Casimir inequalities for the spin-(5/2, ½) Heisenberg two-leg ladder

Each cell n ∈ ℤ has spins aₙ and bₙ of lengths 5/2 and ½ (ħ = 1), and

H = Σₙ [2 (aₙ·aₙ₊₁ + bₙ·bₙ₊₁) + aₙ·bₙ].

Bound the ground-state energy per cell, e, in exact rationals by adding angular momenta.

Bounds and percentage ranges are rounded outwards (lower ends down, upper ends up), but a fraction's decimal after ≈ is rounded to the nearest. The gap and percentages come from the printed bounds.

Averaged over n, let x = ⟨aₙ·aₙ₊₁⟩, y = ⟨bₙ·bₙ₊₁⟩ and z = ⟨aₙ·bₙ⟩, so that e = 2x + 2y + z. A block here is two groups of spins, with one coupling inside each and one between them. The pairs in a group of total length A add up to [A(A + 1) − Σs(s + 1)]/2, and groups of lengths A ≥ B have a scalar product in [−B(A + 1), AB]. A block's lowest level is a linear inequality on the means, and a linear program combines these.

Single bonds give x ≥ −35/4, y ≥ −3/4 and z ≥ −7/4, so e ≥ −35/2 − 3/2 − 7/4 = −83/4 = −20.75.

Blocks of three spins:
- a₂·(a₁ + a₃) ≥ −5/2×(5 + 1), so x ≥ −15/2 (the last optimum had −35/4).
- b₂·(b₁ + b₃) ≥ −½×(1 + 1), so y ≥ −1/2 (was −3/4).
- b₂·(b₁ + a₂) ≥ −½×(3 + 1), so y + z ≥ −2 (was −5/2).
Then e = 2x + y + (y + z) ≥ −15 − 1/2 − 2 = −35/2 = −17.5. An optimal point is x = −15/2, y = −1/2, z = −3/2.

Blocks of four spins:
- b₂·(b₁ + a₂ + b₃) ≥ −½×(7/2 + 1), so 2y + z ≥ −9/4 (was −5/2).
Then e = 2x + (2y + z) ≥ −15 − 9/4 = −69/4 = −17.25. An optimal point is x = −15/2, y = −1/2, z = −5/4. Such blocks of five or six gain nothing in x, y and z alone.

All two-group blocks of up to six among seven consecutive spins (ordered a₁, b₁, a₂, …), with 10 unknowns, stay at −69/4.

From above, take products of blocks in which two groups at full length are coupled to their least total spin. The projection theorem gives the moments, and a bond between blocks has their product. Periods of 1, 2, 3 and 4 cells were searched.
- Single spins, repeated every two cells: point a₁, b₂ up and b₁, a₂ down. Then x = −25/4, y = −1/4 and z = −5/4, so e ≤ −57/4 = −14.25.
- Pairs: nothing lower was found.
- Up to five spins, repeated every four cells: couple a₂ + b₃ + a₄ (spin 11/2) with a₃ to total spin 3, pointing down, so that, for example, ⟨a₃·b₃⟩ = −65/44, ⟨a₂·a₃⟩ = −325/44, ⟨bᶻ₃⟩ = −39/88, ⟨aᶻ₂⟩ = −195/88 and ⟨aᶻ₃⟩ = 15/8; point a₁, b₂, b₄ up and b₁ down. Then x = (−2×975/176 − 2×325/44)/4 = −2275/352, y = (−2×1/4 − 2×39/176)/4 = −83/352 and z = (−5/4 − 2×195/176 − 65/44)/4 = −435/352, so e ≤ −5151/352 ≈ −14.6335.

Numerically, locally translation-invariant density matrices on 7 spins certify e ≥ −16.860 (0.7 s for the best cluster tried), and a matrix-product state of bond dimension 32 certifies e ≤ −16.277 (1 s). The gap between the rational bounds −69/4 and −5151/352 is 2.62, about 16% of |e| ≈ 16.277. By the numerical bounds, the rational lower bound's own error is 14 to 38% of that gap.

The matrix-product state has x = −7.118, y = −0.365 and z = −1.312 (uncertified). Its excess over −69/4, which includes its own error, is the sum of each inequality's slack times its multiplier:

inequality | slack | multiplier | product
x ≥ −15/2 | 0.382 | 2 | 0.764
2y + z ≥ −9/4 | 0.208 | 1 | 0.208

These products, from the rounded means, add up to 0.972.

With coupling J on the z bonds, e = 2x + 2y + Jz. Other blocks then matter too:
- a₂·(a₁ + b₂ + a₃) ≥ −5/2×(11/2 + 1), so 2x + z ≥ −65/4.

J | optimal x, y, z | e ≥
0 to 2 | −15/2, −1/2, −5/4 | −16 − (5/4)J
2 to 8 | −29/4, −1/4, −7/4 | −15 − (7/4)J